The three lowest ³D° levels of Be²⁺, with all forces screened at κ = 0.1

Two electrons move in continuous space around a fixed nucleus of charge 4. In atomic units,
H = p₁²/2 + p₂²/2 − 4exp(−0.1r₁)/r₁ − 4exp(−0.1r₂)/r₂ + exp(−0.1r₁₂)/r₁₂.
The ³D° sector has L = 2, odd parity and antisymmetry in the positions of 1 and 2. It has no s orbitals, so its continuum starts at E∞, the screened 2p energy of Be³⁺. Enclose its lowest levels E₁ ≤ E₂ ≤ E₃, relative to the binding energies Bₖ = E∞ − Eₖ, taking the bound on E₄ from a homotopy.

Bounds and the final ranges are rounded outwards (lower ends down, upper ends up), but Ritz values along the path to the nearest. Gaps, shortfalls and margins come from the printed numbers, unless stated otherwise.

The start. Dropping exp(−0.1r₁₂)/r₁₂ leaves H(0), two electrons in −4exp(−0.1r)/r. Counting nodes in interval arithmetic gives −1.6238794172 ≤ E∞ ≤ −1.6238794171. Every other orbital with l ≥ 1 lies above −0.55, and twice that exceeds E∞, so below E∞ one electron stays in 2p. Screening raises a level by between 0 and 0.4:
orbital | Coulomb | screened ≥ | Coulomb + 0.4
3d | −0.88889 | −0.53718 | −0.48889
4d | −0.50000 | −0.18993 | −0.10000
5d | −0.32000 | −0.05666 | 0.08000
6d | −0.22222 | −0.00815 | 0.17778
There is no 7d level below −0.0004.
Adding E∞, the lowest ³D° levels of H(0) are at least −2.16106 (2p3d), −1.81381 (2p4d), −1.68054 (2p5d), −1.63203 (2p6d) and −1.62428 (all the rest).

The homotopy. H(t) = H(0) + t exp(−0.1r₁₂)/r₁₂ increases with t, so a lower bound on a level holds for all later t. Each step picks a t at which level j is still under the known bound ρ on level j + 1, and bounds level j by Temple's inequality, Eⱼ ≥ ⟨H⟩ − σ²/(ρ − ⟨H⟩), for a function of 129 terms with variance σ². It starts from H(0)'s level 5, and rounds each bound down:
t | known | ⟨H(t)⟩ | σ² | new
0.48 | E₅ ≥ −1.62428 | −1.624827 | 2.47e-7 | E₄ ≥ −1.62528
So the index falls from 5 to 4.

The lowest Ritz values along the path, in the homotopy's space of 129 terms, with – for those above E∞:
t | E₁ | E₂ | E₃ | E₄
0 | −2.16104 | −1.81380 | −1.68053 | −1.63202
0.25 | −2.08360 | −1.77961 | −1.66600 | −1.62764
0.5 | −2.01178 | −1.74856 | −1.65350 | −1.62464
0.75 | −1.94563 | −1.72072 | −1.64305 | –
1 | −1.88523 | −1.69618 | −1.63469 | –

Temple and Lehmann. Take the bound on E₄ as ρ = −1.62528. No level lies between E₃ and ρ, so (H − E₃)(H + 1.62528) ≥ 0. Any ψ with ⟨H⟩ < −1.62528 and variance σ² then gives E₃ ≥ ⟨H⟩ − σ²/(−1.62528 − ⟨H⟩). Temple's bound uses the third Rayleigh–Ritz function, and Lehmann's the function that maximizes the right-hand side, among
ψ = [Aw₂P(Ω) + Aw₁P(Ω − 2)] exp(−2r₁ − 0.46r₂) + Aw₂P(Ω − 2) exp(−3r₁ − 3r₂) − (1 ↔ 2),
where wⱼ = xⱼ + iyⱼ, A = w₁z₂ − z₁w₂, and each P(n) is any polynomial of degree n in r₁, r₂, r₁₂ (absent for n < 0). The table gives the Ritz upper bound, that function's variance, the two lower bounds, and the gap from Lehmann to Ritz.
Ω | terms | Ritz | σ² | Temple | Lehmann | gap/B₃ | seconds
1 | 4 | −0.357 | 0.416 | – | – | – | 0.05
2 | 12 | −1.6316 | 0.00171 | −1.91 | −1.681 | 4.6 | 0.2
3 | 28 | −1.63226 | 0.00234 | −1.97 | −1.673 | 3.8 | 0.3
4 | 55 | −1.63455 | 3.89e-4 | −1.677 | −1.647 | 1.2 | 0.5
5 | 96 | −1.63461 | 1.79e-4 | −1.654 | −1.6388 | 0.39 | 1
6 | 154 | −1.63468 | 1.31e-5 | −1.6361 | −1.63531 | 0.058 | 2
Up to Ω = 1 the Ritz value exceeds −1.62528, so no lower bound is given. Interval arithmetic certifies −1.63531 ≤ E₃ ≤ −1.63468, and the upper bound gives the scale B₃ ≈ 0.01080.

What mattered for E₃. With the space at Ω = 5 restricted in one way at a time, the unrounded bounds lie this far from the unrounded Ritz value at Ω = 6, in units of B₃:
restriction | terms | Ritz above | Lehmann below
full space | 96 | 0.0062 | 0.38
without exp(−3r₁ − 3r₂) | 76 | 0.018 | 1.3
no r₁₂ in P | 41 | 0.023 | 2.1
even powers of r₁₂ in P | 60 | 0.011 | 1.5
P linear in r₁₂ | 68 | 0.0063 | 0.47
P quadratic in r₁₂ | 84 | 0.0062 | 0.39
only the factor Aw₂ | 76 | 0.0084 | 0.64

Level 2. The lower bound on E₃, rounded down, now serves as ρ = −1.6354, with
ψ = [Aw₂P(Ω) + Aw₁P(Ω − 2)] exp(−2r₁ − 0.98r₂) + Aw₂P(Ω − 2) exp(−3r₁ − 3r₂) − (1 ↔ 2).
Ω | terms | Ritz | σ² | Temple | Lehmann | gap/B₂ | seconds
1 | 4 | −1.626 | 0.0306 | – | – | – | 0.03
2 | 12 | −1.6828 | 0.00926 | −1.88 | −1.751 | 0.94 | 0.1
3 | 28 | −1.6936 | 0.00296 | −1.745 | −1.7003 | 0.093 | 0.2
4 | 55 | −1.69573 | 7.52e-4 | −1.709 | −1.69663 | 0.012 | 0.4
5 | 96 | −1.69611 | 1.62e-4 | −1.6988 | −1.69624 | 0.0018 | 1
6 | 154 | −1.696173 | 2.90e-5 | −1.69666 | −1.696191 | 2.5e-4 | 2
Up to Ω = 1 the Ritz value exceeds −1.6354, so no lower bound is given. At Ω = 2, by the unrounded values, Lehmann gives up about 0.0032 in ⟨H⟩ to cut σ² from 0.00926 to 0.00315. So −1.696191 ≤ E₂ ≤ −1.696173, and the upper bound gives the scale B₂ ≈ 0.07229.

A certificate of 9 terms:
ψ = (1 − 0.39r₂ + 0.17r₁₂ + 0.11r₂² − 0.043r₂r₁₂ − 0.0078r₁₂² − 0.019r₂³ − 0.00023r₁r₂r₁₂ + 0.0021r₂r₁₂²) Aw₂ exp(−2r₁ − 0.98r₂) − (1 ↔ 2)
has ⟨H⟩ ≈ −1.6913 and σ² ≈ 9.82e-4. Subtracting 9.82e-4/0.0559 gives E₂ ≥ −1.709, which is 0.18 B₂ short of the upper bound. Refitting without each term in turn, with unrounded coefficients, multiplies the shortfall by 9.7, 3.9, 3.3, 3.0, 1.7, 1.1, 7.9, 1.0, 1.3.

Where the slack in E₂ is. By quadrature, each range of the larger distance holds these shares of the Ritz function's probability and variance:
max(r₁, r₂) | probability at Ω = 5 | σ² at Ω = 2 | σ² at Ω = 5
below 0.5 | < 0.1% | 7.4% | 37.2%
0.5 to 2 | 3.7% | 58.9% | 32.1%
2 to 8 | 47.1% | 24.8% | 20.6%
8 to 20 | 49.2% | 8.9% | 9.9%
above 20 | < 0.1% | < 0.1% | 0.2%

Level 1. The lower bound on E₂, rounded down, now serves as ρ = −1.697, with
ψ = [Aw₂P(Ω) + Aw₁P(Ω − 2)] exp(−2r₁ − 1.3r₂) + Aw₂P(Ω − 2) exp(−3r₁ − 3r₂) − (1 ↔ 2).
Ω | terms | Ritz | σ² | Temple | Lehmann | gap/B₁ | seconds
0 | 1 | −1.839 | 0.0376 | −2.11 | −2.11 | 1.0 | 0.04
1 | 4 | −1.879 | 0.00622 | −1.914 | −1.902 | 0.088 | 0.06
2 | 12 | −1.88483 | 7.60e-4 | −1.8889 | −1.88578 | 0.0036 | 0.2
3 | 28 | −1.885204 | 8.35e-5 | −1.88565 | −1.885299 | 3.6e-4 | 0.4
4 | 55 | −1.8852281 | 6.13e-6 | −1.885261 | −1.8852369 | 3.4e-5 | 0.7
5 | 96 | −1.88522929 | 4.47e-7 | −1.8852317 | −1.88523017 | 3.4e-6 | 2
6 | 154 | −1.885229352 | 2.64e-8 | −1.88522950 | −1.885229414 | 2.4e-7 | 3
So −1.885229414 ≤ E₁ ≤ −1.885229352, and the upper bound gives the scale B₁ ≈ 0.2613.

A certificate of 8 terms:
ψ = (1 + 0.18r₂ + 0.2r₁₂ − 0.049r₁r₂ + 0.053r₁r₁₂ − 0.028r₁₂² + 0.018r₂³ + 0.0019r₁₂³) Aw₂ exp(−2r₁ − 1.3r₂) − (1 ↔ 2)
has ⟨H⟩ ≈ −1.885143 and σ² ≈ 1.35e-4. Subtracting 1.35e-4/0.188143 gives E₁ ≥ −1.88587, which is 0.0025 B₁ short of the upper bound. Refitted without each term in turn, the shortfall grows by factors of 61, 6.4, 7.2, 4.8, 5.7, 2.0, 14, 1.3.

Uncertified moments of three trial functions for E₁, where a cusp is the mean logarithmic slope of ψ/A at contact:
function | Ritz, Ω = 2 | Lehmann, Ω = 2 | Ritz, Ω = 6
⟨r₁⟩ = ⟨r₂⟩ | 2.385 | 2.324 | 2.409
⟨r₁₂⟩ | 3.720 | 3.600 | 3.767
⟨1/r₁₂⟩ | 0.3158 | 0.3249 | 0.3136
cusp in r₁ (Kato's value: −2) | −2.001 | −1.998 | −2.000

What the starting level buys:
start at t = 0 | steps in t | E₄ ≥ | margin over E₃'s upper bound, in B₃
E₄ ≥ −1.63203 | none | −1.63203 | 0.25
E₅ ≥ −1.62428 | 0.48 | −1.62528 | 0.87

What follows. One unit of energy is about 27.211 eV, and the approximate values come from the lower ends. The last 2 columns show how far each lower bound falls short of the best upper one, divided by that level's scale.
k | Bₖ | ≈ Bₖ in eV | H(0) | Lehmann
1 | 0.261349934 to 0.261349997 | 7.11 | 1.1 | 2.4e-7
2 | 0.072293 to 0.072312 | 1.97 | 1.6 | 2.5e-4
3 | 0.01080 to 0.01144 | 0.294 | 4.2 | 0.058
Any fourth ³D° level is bound by at most 0.0015.